The saturation field of a spin-(1, ½, ½, ½) Heisenberg strip with four sites and one heptagon per cell

Each cell n ∈ ℤ has spins aₙ, bₙ, cₙ and dₙ of lengths 1, ½, ½ and ½ (ħ = 1), and

H = H₀ − h Sᶻ_total, with H₀ = Σₙ [aₙ·bₙ + aₙ·dₙ + dₙ·aₙ₊₁ + bₙ·cₙ + cₙ·cₙ₊₁].

Bracket h_sat, the least h at which the polarized state is a ground state.

Upper bounds are rounded up.

The polarized state has ⟨H₀⟩ = 3 × 1/2 + 2 × 1/4 = 2 per cell. A magnon (one spin lowered by a step) of momentum k costs an eigenvalue of h + T, where the Hermitian matrix T has

T_aa = −1.5, T_bb = −1.5, T_cc = −1.5 + cos k, T_dd = −2, T_ab = 0.5√2, T_ac = 0, T_ad = 0.5√2 (1 + e^(−ik)), T_bc = 0.5, T_bd = 0, T_cd = 0.

With u = cos k, det(h + T) = h⁴ + uh³ − 6.5h³ − 6uh² + 14h² − u²h + 9.75uh − 11.25h + 1.5u² − 4u + 2.5. This is h(h³ − 5.5h² + 8h − 2.5) at k = 0 and (h − 2)²(h² − 3.5h + 2) at k = π. Over all k, the largest root in h occurs at k = 0. Below it a magnon lowers the energy, so h_sat ≥ h₁ ≈ 3.313099.

For each spin let ν = s − Sᶻ and β = S⁺/√(2s). Then, summing the quadratic form over sites, H = const + β†(h + T)β + V, with

V = Σₙ [ν(aₙ)ν(bₙ) + ν(aₙ)ν(dₙ) + ν(dₙ)ν(aₙ₊₁) + ν(bₙ)ν(cₙ) + ν(cₙ)ν(cₙ₊₁) + (h − 1.5) ν(aₙ)(ν(aₙ) − 1)/2].

Every part is nonnegative at h₁, so h_sat = h₁ exactly.

For comparison, H is the sum of the translates of

K = a₂·b₂ + a₂·d₂ + d₁·a₂ + b₂·c₂ + c₁·c₂ − h[aᶻ₂ + bᶻ₂ + (1/2) (cᶻ₁ + cᶻ₂ + dᶻ₁ + dᶻ₂)],

whose polarized state lies below all its states with 1, 2, 3 and 4 magnons beyond h ≈ 3.3552, 3.099, 2.693 and 2.063 respectively (no larger number needs more than the highest of these), so h_sat ≤ 3.356. Adding to K the best terms that cancel between translates gives 3.31310.

With coupling g on cₙ·cₙ₊₁, the cluster a₁…d₂ confirms each h₁ as h_sat to 0.00001:

g | h₁ | reached at
−1 | 3.3131 | k = 0
0.25 | 3.3131 | k = 0
0.5 | 3.3131 | k = 0
1.5 | 3.6318 | k = π
2 | 4.5855 | k = π
3 | 6.5505 | k = π